The best order of 6 unequal ions in a linear harmonic trap

6 classical particles move on the x axis: 4 of kind A (charge q = 1, trap energy x²), 1 of kind B (charge q = 4, trap energy 0.5x²) and 1 of kind C (charge q = 4, trap energy 2x²). A pair at distance r adds qq′/r. Find the order in the ground state, and enclose its energy E₀.

Bounds, including the cost of other orders, are rounded outwards (lower ones down, upper ones up), and the closest rival's energy down and its slack up. Percentages come from the printed bounds.

Clusters first. Write each trap energy as kx²/2. The k total 13, so Lagrange's identity bounds the trap energy below by Σ_pairs kk′r²/26, and each pair can be minimized alone.
pair | number | energy | best r | minimum
AA | 6 | (2/13)r² + 1/r | 1.481 | 1.0127
AB | 4 | (1/13)r² + 4/r | 2.962 | 2.0253
AC | 4 | (4/13)r² + 4/r | 1.866 | 3.2150
BC | 1 | (2/13)r² + 16/r | 3.733 | 6.4300
So E₀ ≥ 33.46. The sum of a triple's three such pair energies has the minimum (certified as below) AAA 3.390 (×4), AAB 5.269 (×6), AAC 8.030 (×6), BAC 11.840 (×4). Each pair lies in 4 triples, and dividing the total by 4 gives E₀ ≥ 35.17. The 15 clusters of 4, divided by 6, give 36.47. The 6 clusters of 5, divided by 4, give 37.52.

In a fixed order each pair energy is convex in x′ − x, so it lies above its tangent at trial positions, a constant force qq′/r². The particles then decouple. With G the net force on one from the others, minimizing kx²/2 − Gx gives E ≥ E_trial − Σ (kx − G)²/(2k) for that whole order. Take BAAAAC at −3.2, −1.3, −0.7, −0.1, 0.5, 1.6. For each later particle, a row gives the distance, the pair energy and the force on that particle.
B₁ | 1.9, 2.105, 1.108 | 2.5, 1.6, 0.64 | 3.1, 1.29, 0.416 | 3.7, 1.081, 0.292 | 4.8, 3.333, 0.694
A₂ | 0.6, 1.667, 2.778 | 1.2, 0.833, 0.694 | 1.8, 0.556, 0.309 | 2.9, 1.379, 0.476
A₃ | 0.6, 1.667, 2.778 | 1.2, 0.833, 0.694 | 2.3, 1.739, 0.756
A₄ | 0.6, 1.667, 2.778 | 1.7, 2.353, 1.384
A₅ | 1.1, 3.636, 3.306
particle | G | kx | slack
B₁ | −3.15 | −3.2 | 0.0013
A₂ | −3.149 | −2.6 | 0.075
A₃ | −0.81 | −1.4 | 0.087
A₄ | −0.274 | −0.2 | 0.0014
A₅ | 0.767 | 1 | 0.014
C₆ | 6.616 | 6.4 | 0.0058
The rows' pair energies sum to 9.409 + 4.435 + 4.239 + 4.02 + 3.636, and the trap adds 12.680. The minimum for BAAAAC is therefore in [38.23, 38.42].

trial for BAAAAC | lower | upper | gap/E₀
equal spacing 1 from −3, matched to the equilibrium | 20 | 43 | 60%
equilibrium rounded to 0.1 | 38.23 | 38.42 | 0.49%
equilibrium rounded to 0.01 | 38.3990 | 38.4053 | 0.016%
equilibrium rounded to 0.001 | 38.404704 | 38.404782 | 0.00020%
Measured from the final upper bound, the cluster bounds leave 13%, 8.4%, 5.0% and 2.3%.

The closest rival, ACAAAB, taken at −2, −0.9, 0.1, 0.7, 1.4, 3.2, has the unbalanced forces 0.096, −0.365, 0.241, 0.397, −0.559, 0.191, so it can't go below its energy less its slack, 39.864 − 0.170 = 39.694. Certifying all 15 orders (up to reflection) at their equilibria, in interval arithmetic, took 0.03 s.
rank | order | spacings | E, at least
1 | BAAAAC | 1.86, 0.65, 0.58, 0.59, 1.12 | 38.404777
2 | ACAAAB | 1.09, 1.02, 0.60, 0.65, 1.88 | 39.84
3 | AAAACB | 0.67, 0.59, 0.58, 1.03, 2.48 | 40.21
4 | AACAAB | 0.69, 0.99, 1.01, 0.67, 1.90 | 40.56
5 | AAACAB | 0.67, 0.60, 0.98, 1.08, 1.95 | 40.67
6 | ABAAAC | 0.93, 1.16, 0.59, 0.59, 1.12 | 45.57
7 | ABAACA | 0.92, 1.17, 0.61, 1.02, 1.07 | 47.19
8 | AACABA | 0.68, 0.97, 1.03, 1.21, 0.92 | 48.13
9 | AAACBA | 0.66, 0.59, 0.96, 1.70, 0.91 | 48.61
10 | AABAAC | 0.63, 0.88, 0.99, 0.59, 1.11 | 48.93
11 | AAAABC | 0.65, 0.56, 0.55, 0.95, 1.51 | 49.93
12 | AAABAC | 0.64, 0.56, 0.89, 0.96, 1.12 | 50.26
13 | AABACA | 0.63, 0.87, 1.03, 1.03, 1.05 | 50.73
14 | AABCAA | 0.63, 0.87, 1.51, 0.95, 0.66 | 51.97
15 | AAABCA | 0.64, 0.56, 0.88, 1.46, 1.02 | 52.34
The first equilibrium's energy is at most 38.404778. So 38.404777 ≤ E₀ ≤ 38.404778, and the ground state is BAAAAC. Any inequivalent order costs at least 1.4 more, about 3.6% of E₀.